Ground state of 12 particles with the Coulomb repulsion 1/r on a ring torus

12 identical classical particles lie on the torus (ρ − 2)² + z² = 1 (ρ is the distance from the z axis). Each of the 66 pairs adds v = 1/r, with r the straight-line distance. Enclose the lowest energy E₀ over all configurations.

Bounds are rounded outwards (lower ones down, upper ones up). Gaps come from the printed bounds.

The tangent in r² at r = 4.43 gives v ≥ 0.3386 − 0.0057513r² (rounded outwards). All points lie in a ball of squared radius 9, so Σ_pairs r² ≤ 1296, and E₀ ≥ 14.89. A regular 12-gon at ρ = 3 has the distances 1.553, 3, 4.243, 5.196, 5.796, 6. Unrounded, they give v = 0.64395, 0.33333, 0.23570, 0.19245, 0.17255, 0.16667, so E₀ ≤ 19.936.

The best of 600 numerical descents (point group D6d), with its particles grouped by place on the meridian, and with distances and energies from the unrounded positions:
particles | ρ | z | azimuths φ (°) | nearest r | Σv within
6 | 2.76 | 0.65 | 0 60 120 180 240 300 | 1.931 | 3.97231
6 | 2.76 | −0.65 | 30 90 150 210 270 330 | 1.931 | 3.97231
Pairs between rows add 11.31659. The total, verified and rounded up, gives E₀ ≤ 19.2613.

Let K(x, x′) = Σ_m K_m(s, s′) cos m(φ − φ′), s being the place on the meridian. If each K_m is a positive semidefinite form in a few functions of s, then Σ_ij K, with i = j included, is a sum of squares. Subtracting it and sharing the one-body terms among the pairs gives E₀ ≥ 66 min [v − 2K(x, x′) + W(x) + W(x′)] with W = −K(x, x)/11. With functions adapted to the trial configuration above, a semidefinite program picks K at sampled positions, and the minimum is then bounded rigorously on small cells that cover all positions. Its dual, the relaxed optimum, is a pair distribution that no configuration need have. The table gives its (uncertified) particle count and mean z in zones cut midway between the rows above, omitting zones with under 0.01 and merging neighbours whose means nearly coincide. Gaps are relative to 12a|v′(a)| = 6.22, with a = 1.93 the median nearest distance.
functions for m = 0, 1, … | relaxed optimum | lower bound | gap | seconds
4 1 1 | 12 at ≈0 | 16.88 | 38% | 4.9
4 3 2 1 | 12 at ≈0 | 18.08 | 19% | 4.9
6 5 3 2 2 1 | 5.98 at 0.56, 6.02 at −0.56 | 19.147 | 1.8% | 6.9
8 7 5 5 3 3 2 1 1 | 6 at 0.65, 6 at −0.65 | 19.2588 | 0.040% | 9.1

A harmonic costs nothing on a thin ring where its own sum vanishes. On the trial's first row of 6, the unrounded angles give Σ_ij cos m(φ − φ′) = 0, 0, 0, 0, 0, 36, 0, 0 for m = 1 to 8. Most of the best kernel's gap of 0.0025 is lost in passing from sampled positions to whole cells.

In all, 19.2588 ≤ E₀ ≤ 19.2613, a gap of 0.040% against the tangent's 70%.